Glauber dynamics of a lattice gas on the checkerboard lattice

Every site of the checkerboard lattice (each site has 4 axial bonds and 2 diagonal bonds) has a particle (●) or none (○). A configuration's weight has a factor 2 per bond with both ends occupied. At rate 1 each site is redrawn given the rest. Bound the generator's least nonzero decay rate Δ, for all large periodic systems whose sides are multiples of 6 cells.

All bounds and ranges are rounded outwards (lower limits down, upper ones up). The percentage width comes from the printed bounds.

Dobrushin's bound. A one-site difference between two coupled copies heals at rate 1. It spreads to a neighbour no faster than its influence, the total variation by which it changes that neighbour's law. So Δ ≥ 1 − Σ influence. Throughout, outside neighbours are treated as independent, even if shared or adjacent, which only adds cases. A site's law, as one neighbour (the partner) changes, with one row for each value of its odds:
other neighbours | odds ●:○ without the partner | P(●) if the partner is ●, ○ | influence
axial bond:
axial ●●●, diagonal ●● | 32:1 | 64/65, 32/33 | 32/2145
axial ●●●, diagonal ●○ | 16:1 | 32/33, 16/17 | 16/561
axial ●●●, diagonal ○○ | 8:1 | 16/17, 8/9 | 8/153
axial ●●○, diagonal ○○ | 4:1 | 8/9, 4/5 | 4/45
axial ●○○, diagonal ○○ | 2:1 | 4/5, 2/3 | 2/15
axial ○○○, diagonal ○○ | 1:1 | 2/3, 1/2 | 1/6
diagonal bond:
axial ●●●●, diagonal ● | 32:1 | 64/65, 32/33 | 32/2145
axial ●●●●, diagonal ○ | 16:1 | 32/33, 16/17 | 16/561
axial ●●●○, diagonal ○ | 8:1 | 16/17, 8/9 | 8/153
axial ●●○○, diagonal ○ | 4:1 | 8/9, 4/5 | 4/45
axial ●○○○, diagonal ○ | 2:1 | 4/5, 2/3 | 2/15
axial ○○○○, diagonal ○ | 1:1 | 2/3, 1/2 | 1/6
Here 1 − (4·1/6 + 2·1/6) is 0, so it fails.

Pairs. Minus the generator is a sum H of projectors hₓ = 1 − (conditional average over site x), which commute unless adjacent, so H² ≥ H + Σ{h,h′} over bonds. Also {h,h′} ≥ −c(h + h′), with c the two sites' maximal correlation given the rest. The largest distinct values:
bond | their odds without each other | joint weights | c²
axial | 1:1, 1:1 | [[2,1], [1,1]] | 1²/(3·2·3·2) = 1/36
diagonal | 1:1, 1:1 | [[2,1], [1,1]] | 1²/(3·2·3·2) = 1/36
So the largest c on each bond equals the largest influence, and this gains nothing on Dobrushin.

The coefficient of h may depend on the other sites, which h leaves alone. An exact check shows {h,h′} + ah + a′h′ ≥ 0 with these a, listed by the site's odds without its partner, for partner ●, ○:
diagonal bond: 32:1 → 0.05, −0.03; 16:1 → 0.06, −0.04; 8:1 → 0.09, −0.05; 4:1 → 0.15, −0.08; 2:1 → 0.3, −0.11; 1:1 → 0.84, 0.05
axial bond: 32:1 → 0.05, −0.03; 16:1 → 0.06, −0.04; 8:1 → 0.09, −0.05; 4:1 → 0.15, −0.08; 2:1 → 0.3, −0.11; 1:1 → 0.84, 0.05
Over its bonds, a site's a add up, for example, to 2·0.06 − 0.03 + 3·0.06 = 0.27 amid axial ●●●○, diagonal ●●; −0.04 + 0.09 − 0.04 + 3·0.09 = 0.28 amid axial ●●●○, diagonal ●○; 2·0.09 − 2·0.04 + 2·0.09 = 0.28 amid axial ●●○○, diagonal ●●; −0.05 + 0.15 − 2·0.05 + 2·0.15 = 0.3 amid axial ●●○○, diagonal ●○; 2·0.15 − 3·0.05 + 0.15 = 0.3 amid axial ●○○○, diagonal ●●; −2·0.05 − 0.05 + 3·0.15 = 0.3 amid axial ●●●○, diagonal ○○; −2·0.08 − 2·0.08 + 2·0.3 = 0.28 amid axial ●●○○, diagonal ○○. The largest possible sum is 0.3, so Δ ≥ 0.7.

Clusters. A semidefinite program shares the products in H² among the bonds and the connected sets of k sites, so that each set's Σb{h,h′} + Σah is ≥ 0 for every boundary. Then Δ ≥ 1 − Σa, summed over the sets that contain a site.
k | shapes | boundary cases | Δ ≥ (each a constant) | Δ ≥ (each a depends on the neighbours) | unknowns in the latter | seconds
2 | 2 | 42 | none | 0.748 | 24 | 0.07
3 | 4 | 507 | 0.130 | 0.821 | 166 | 2
Without the positive products of non-neighbours, k = 3 gives 0.793.

Upper bound. Δ ≤ ⟨H²⟩/⟨H⟩ for any test function. Take Σεₓuₓ, with u = 1, 0 on ●, ○ and ε of one sign. With dₓ = hₓuₓ, the ratio is 1 + 2Σ_bonds Re(ε*ε′)⟨dd′⟩/Σ_sites |ε|²⟨d²⟩. Each average lies between its extremes over all boundary conditions of a surrounding patch:
patch | ⟨d²⟩ | ⟨dd′⟩ axial | ⟨dd′⟩ diagonal | Δ ≤
10 sites (0.04 s) | 0.0166 to 0.0253 | −0.000802 to −0.000274 | −0.000904 to −0.000274 | 0.936
14 sites (0.09 s) | 0.0166 to 0.0222 | −0.000522 to −0.000275 | −0.000489 to −0.000275 | 0.926
20 sites (2 s) | 0.0166 to 0.0183 | −0.000365 to −0.000276 | −0.000378 to −0.000276 | 0.910
Per cell, the last is 1 + (−8·0.000276 − 4·0.000276)/(2·0.0183). So 0.821 ≤ Δ ≤ 0.910, a width of 9.8% of the upper bound.